Sums of squares for the gap of a 5-state chain with a matrix-product ground state

On an infinite chain with the states |0⟩, |1⟩, |2⟩, |3⟩, |4⟩, Ω has amplitudes ⋯A(s₁)A(s₂)⋯, where
A(0) = [[0,0,0], [1,0,0], [0,−2,0]]
A(1) = [[0,1,0], [0,0,1], [0,0,0]]
A(2) = [[1,0,0], [0,−2,0], [0,0,−1]]
A(3) = [[0,1,0], [0,0,−1], [0,0,0]]
A(4) = [[0,0,0], [0,0,0], [2,0,0]]
In H = Σhᵢ, each h = 3P₁ + P₂ + 2P₃ + 2P₄ + 3P₅ + 2P₆ + 2P₇ + P₈ acts on 2 adjacent sites. The P's project on the spans of these orthogonal vectors (squared norms in brackets):
P₁: φ₁ = |04⟩ (1)
P₂: φ₂ = |40⟩ (1)
P₃: φ₃ = |44⟩ (1)
P₄: φ₄ = |00⟩ − |24⟩ (2); φ₅ = |00⟩ + |24⟩ + 2|42⟩ (6)
P₅: φ₆ = 2|01⟩ + 2|03⟩ + |10⟩ − |30⟩ (10); φ₇ = 3|01⟩ + 13|03⟩ − 6|10⟩ − 20|22⟩ + 26|30⟩ (1290)
P₆: φ₈ = |14⟩ + |34⟩ (2); φ₉ = |41⟩ − |43⟩ (2); φ₁₀ = |14⟩ + 2|20⟩ − |34⟩ − |41⟩ − |43⟩ (8); φ₁₁ = 16|02⟩ − 7|14⟩ − 6|20⟩ + 7|34⟩ − 13|41⟩ − 13|43⟩ (728)
P₇: φ₁₂ = |11⟩ + |13⟩ (2); φ₁₃ = |31⟩ + |33⟩ (2); φ₁₄ = |11⟩ − |13⟩ − |31⟩ + |33⟩ (4)
P₈: φ₁₅ = |12⟩ + 2|21⟩ + 2|23⟩ + |32⟩ (10); φ₁₆ = 2|12⟩ − |21⟩ + |23⟩ − 2|32⟩ (10)
Bound the bulk gap Δ.

All bounds are rounded outwards (lower ones down, upper ones up). The percentage width comes from the printed bounds, as does the percentage after “at least”, which is rounded down.

The entries of A(s₁)A(s₂) give the 2-site states that occur in Ω:
(1,1): |10⟩ + |22⟩ + |30⟩
(1,2): −2|12⟩ + |21⟩ + |23⟩ − 2|32⟩
(1,3): |11⟩ − |13⟩ + |31⟩ − |33⟩
(2,1): |02⟩ + 2|14⟩ − 2|20⟩ − 2|34⟩
(2,2): |01⟩ + |03⟩ − 2|10⟩ + 4|22⟩ + 2|30⟩
(2,3): −|12⟩ − 2|21⟩ + 2|23⟩ + |32⟩
(3,1): −2|00⟩ − 2|24⟩ + 2|42⟩
(3,2): 4|02⟩ + 2|20⟩ + 2|41⟩ + 2|43⟩
(3,3): −2|01⟩ + 2|03⟩ + |22⟩
They span 9 of 25 dimensions. Products of length 2 span all 3×3 matrices and 3 sites have exactly 9 zero-energy states. So on any longer stretch those differ only by their end indices, and Ω is the infinite chain's only one.

The transfer map E(X) = ΣA(s)XA(s)ᵀ is [[1,2,0], [1,4,2], [4,4,1]] on X₁₁,X₂₂,X₃₃, [[−2,0], [−2,2]] on X₁₂,X₂₃ (likewise transposed) and −1 on X₁₃ (likewise transposed). From (x + 2)²(x + 1)²(x − 2)²(x³ − 6x² − x − 10) = 0 its top eigenvalue is λ = 6.400, with left eigenvector L = diag(1, 2.176, 0.8060) and right R = diag(1, 2.700, 2.741). The next in modulus is 2, so the correlation length is 0.860.

Upper bound. Superpose, with phases zˣ = e^(ikx), the states in which site x has B in place of A, where B(0) = 2e₁₁ + e₃₃, B(1) = 2e₁₃, B(2) = −4e₁₂ + e₂₃, B(3) = −3e₁₃, B(4) = 0 in matrix units eᵢⱼ. A term of H feels only the copies with B under it, and each φ with N ≠ 0 contributes (from unrounded λ, L and R, here and below):
φ | N = ⟨φ|BA + zAB⟩ | weight × tr(N†LNR)/‖φ‖²
φ₁ | 2e₃₁ | 9.672
φ₂ | 4ze₃₁ | 12.90
φ₄ | (−2+2z)e₂₁ − 2e₃₂ | 26.12 − 17.41 cos k
φ₅ | (2+2z)e₂₁ + (−2−16z)e₃₂ | 194.4 + 52.23 cos k
φ₆ | −2e₁₂ | 3.240
φ₇ | (52+80z)e₁₂ + (20−25z)e₂₃ | 71.39 + 38.37 cos k
φ₈ | −2e₁₁ | 4.000
φ₉ | 10ze₃₃ | 220.9
φ₁₀ | (2+4z)e₁₁ − 4e₂₂ | 28.51 + 4.000 cos k
φ₁₁ | (−14−12z)e₁₁ + (12−64z)e₂₂ − 16e₃₃ | 70.94 − 23.87 cos k
φ₁₅ | e₁₃ | 0.2741
φ₁₆ | (−2−5z)e₁₃ | 7.948 + 5.481 cos k
The sum 650.3 + 58.80 cos k, over λ²tr(LR) = 372.2, is the energy per site: 1.589 at k = π. Copies 0,1,2,3 sites apart overlap by 1.56, −0.350, 0.359, −0.0341, and the Fourier sum of all overlaps is the squared norm per site, 3.137. So Δ ≤ 0.507. The single mode Σₓe^(ikx)(Oₓ − ⟨O⟩)Ω with O = |2⟩⟨3| and k = 0 gives 1.11. Optimizing B on 1, 2, 3 sites (36, 180, 900 parameters, 6 s) gives Δ ≤ 0.500, 0.453, 0.447 at k = π.

Lower bounds. Let εₘ be the least nonzero level of m consecutive terms with open ends. Terms more than 1 apart commute, so their products are ≥ 0, and ‖h‖ ≤ 3. Squaring the block and adding its translates, as Knabe did, then gives Δ ≥ (mεₘ − 3)/(m − 1), which no length below makes positive. More flexibly, a semidefinite program makes Σᵢⱼhᵢhⱼ/(m − |i − j|) − γΣhᵢ/m + Y⊗1 − 1⊗Y ≥ 0 on the block, where Y acts on the excited states of m − 1 terms, within each class of strings that they connect. Over all translates Y cancels and only distant products are missing, so H² ≥ γH and Δ ≥ γ.
m | largest matrix | εₘ ≥ | unknowns in Y | γ | seconds
2 | 25 | 0.00699 | 28 | fails (≈ −0.90) | 0.06
3 | 100 | 0.1378 | 945 | 0.370 | 1

What mattered at m = 3. Each version of that inequality is limited by a worst block state (uncertified), whose products at distance 0, 1, … add up to about the best γ, in units of its energy. With Y = 0 it has 38, 50, 12% of its energy on successive terms, whereas Y forces equal shares.
version | % of its energy in the leading parts of h | products by distance | γ
Y = 0 | P₆: 75, P₄: 11, P₈: 7, P₅: 5, the rest: 2 | 1.985, −2.789, 0.063 | none
no products beyond distance 1 | P₆: 38, P₄: 21, P₅: 15, P₈: 9, the rest: 17 | 2.060, −2.065 | none
full | P₆: 46, P₄: 30, P₅: 12, P₈: 6, the rest: 6 | 2.054, −1.826, 0.142 | 0.370
The best trial state puts 1, 3, <1, 33, 10, 50, <1, 3% of its energy in P₁, P₂, P₃, P₄, P₅, P₆, P₇, P₈.

So 0.370 ≤ Δ ≤ 0.447, a width of 17% of the upper bound. The level ε₃ ≤ 0.1379, with 39, 48, 13% of its energy on successive terms, lies at least 62% below Δ: the ends put it inside the bulk gap. A ring of 6 sites has gap 0.447 (uncertified).